TM gap above band 2 of a rectangular photonic crystal of square rods, with plane group p2mg

Light in the plane of an infinite crystal obeys −∇²E = (2πν)² εE, for the field perpendicular to the plane, where ν is 1 over the vacuum wavelength. The cell is spanned by perpendicular vectors of lengths 1 and 0.8. With centres in fractional coordinates, ε = 16 in squares of side 0.12 (parallel to the axes) centred at (0, 0) and (1/2, 0); ε = 16 in squares of side 0.16 (parallel to the axes) centred at (1/4, 1/4) and (3/4, 3/4); and ε = 2 elsewhere. Bound max ν₂(k) and min ν₃(k) over the Brillouin zone.

Bounds, including that on |k|, are rounded outwards (lower ones down, upper ones up). So are the percentages that bound gap/midgap, which come from the printed bounds on ν.

Wave vectors are listed in the reciprocal basis, so exp(2πi G·r) is periodic for integers G = (h, j), and |G|² = h² + 1.5625j². The squares fill f = 2×0.12²/0.8 ≈ 0.03600 and 2×0.16²/0.8 ≈ 0.06400 of the cell. So ε has mean 3.400 and Fourier coefficients 14 × Σ f F S, where F is the product of sin x/x at x = π × side × each Cartesian component of G, and S is the mean of exp(−2πi G·r) over the centres. These are the first few, with each entry calculated from unrounded values:

G | G² | F | S | coefficient
(1, 0) | 1 | 0.976, 0.958 | 0, 0 | 0
(0, 1) | 1.5625 | 0.963, 0.935 | 1, 0 | 0.486
(1, 1) | 2.5625 | 0.941, 0.897 | 0, −1 | −0.803
(2, 0) | 4 | 0.908, 0.840 | 1, −1 | −0.295
(2, 1) | 5.5625 | 0.875, 0.786 | 1, 0 | 0.441
(0, 2) | 6.25 | 0.858, 0.757 | 1, −1 | −0.245
(1, 2) | 7.25 | 0.838, 0.725 | 0, 0 | 0

Write [g] for a function's matrix in the kept plane waves. Ritz's method, with [ε], gives upper bounds. By Cauchy–Schwarz, multiplication by a positive g is at least the operator that is [1/g]⁻¹ on those waves and 0 on the rest. Apply that to g = c − ε, with a constant c > 16. The omitted waves then decouple and see ε = c. So replacing [ε] by c − [1/g]⁻¹ gives lower bounds, so long as each omitted wave has |k + G|² ≥ cν².

Symmetry and time reversal leave 1/4 of the zone, a quadrilateral with corners Γ = (0, 0), X = (1/2, 0), Y = (0, 1/2) and S = (1/2, 1/2). There |k| ≤ 0.8004, so c = (least omitted |G| − 0.8004)²/0.62², rounded down, serves up to ν = 0.62. Where a coarse search puts the edges:

waves | next G² | c | ν₂ at Γ | ν₃ at (3/8, 1/2) | time
15 | 6.25 | 7.51 | ≤ 0.460, no lower bound | ≤ 0.492, no lower bound | 2 ms
47 | 18.0625 | 30.9 | [0.422, 0.445] | [0.454, 0.482] | 9 ms
133 | 55.0625 | 114 | [0.4395, 0.4425] | [0.4754, 0.4781] | 36 ms
353 | 140.5625 | 317 | [0.44157, 0.44212] | [0.47716, 0.47776] | 0.2 s

With 353 waves, the symmetry points and corners have:

k | vacuum ν² | ν₂ | ν₃
Γ | 0, 1 (×2) | [0.441, 0.443] | [0.514, 0.515]
X | 1/4 (×2), 29/16 (×4) | [0.263, 0.264] | [0.577, 0.579]
Y | 0.39 (×2), 1.39 (×4) | [0.343, 0.344] | [0.541, 0.543]
S | 0.64 (×4) | [0.365, 0.367] | [0.479, 0.481]

The quadratic form is convex in k. So on a triangle, the top Ritz value in the centre's two lowest states is greatest at a corner, and bounds ν₂ from above. Five triangles give ν₂ ≤ 0.4800:

corners | its ν there
Γ, (0, 1/4), (1/4, 1/4) | 0.4593, 0.4434, 0.4079
Γ, X, (1/4, 1/4) | 0.4800, 0.2876, 0.4008
(0, 1/4), Y, (1/4, 1/4) | 0.4341, 0.3676, 0.4357
(1/4, 1/4), Y, S | 0.4353, 0.3727, 0.4092
(1/4, 1/4), X, S | 0.4036, 0.2791, 0.4103

For ν₃, take the lower-bound form, replace it by its tangent in k at the centre, and add a large penalty, of rank two, on its own two lowest states there. The least eigenvalue is then at most ν₃², and concave in k, so it's least at a corner. Five triangles give ν₃ ≥ 0.4257:

corners | its ν there
Γ, Y, (1/4, 1/4) | 0.4886, 0.4960, 0.4948
Γ, X, (1/4, 1/4) | 0.4773, 0.5622, 0.5033
(1/4, 1/4), Y, S | 0.4815, 0.5185, 0.4257
(1/4, 1/4), X, (1/2, 1/4) | 0.5007, 0.5700, 0.5347
(1/4, 1/4), (1/2, 1/4), S | 0.5055, 0.5302, 0.4406

Now bisect the worst cell repeatedly, each half keeping its parent's bound if that is better.

triangles | max ν₂ ≤ | min ν₃ ≥ | gap/midgap ≥ | time
2 + 2 | 0.5142 | 0.3771 | not proved | 0.1 s
5 + 5 | 0.4800 | 0.4257 | not proved | 0.4 s
20 + 20 | 0.4429 | 0.4737 | 6.7% | 1.8 s
80 + 80 | 0.4422 | 0.4749 | 7.1% | 9.1 s

So 0.4422 < ν < 0.4749 has no TM mode. Conversely ν₂ ≥ 0.44157 at Γ and ν₃ ≤ 0.4756 at (27/64, 1/2), which encloses both edges and limits the ratio to 7.5%. Before rounding, the cutoff's uncertainty in those two levels makes up nearly all of the enclosures' combined width. Those two Ritz states hold 79% and 44% of their electric energy where ε = 16.

TE modes fill this gap: band 2 runs from below 0.328 at X to above 0.619 at Γ.

With 147 waves and other sizes:

side | max ν₂ | min ν₃
0.09, 0.13 | [0.487, 0.493] | [0.511, 0.515]
0.11, 0.15 | [0.453, 0.458] | [0.485, 0.490]
0.13, 0.17 | [0.424, 0.429] | [0.458, 0.463]
0.15, 0.19 | [0.400, 0.404] | [0.432, 0.437]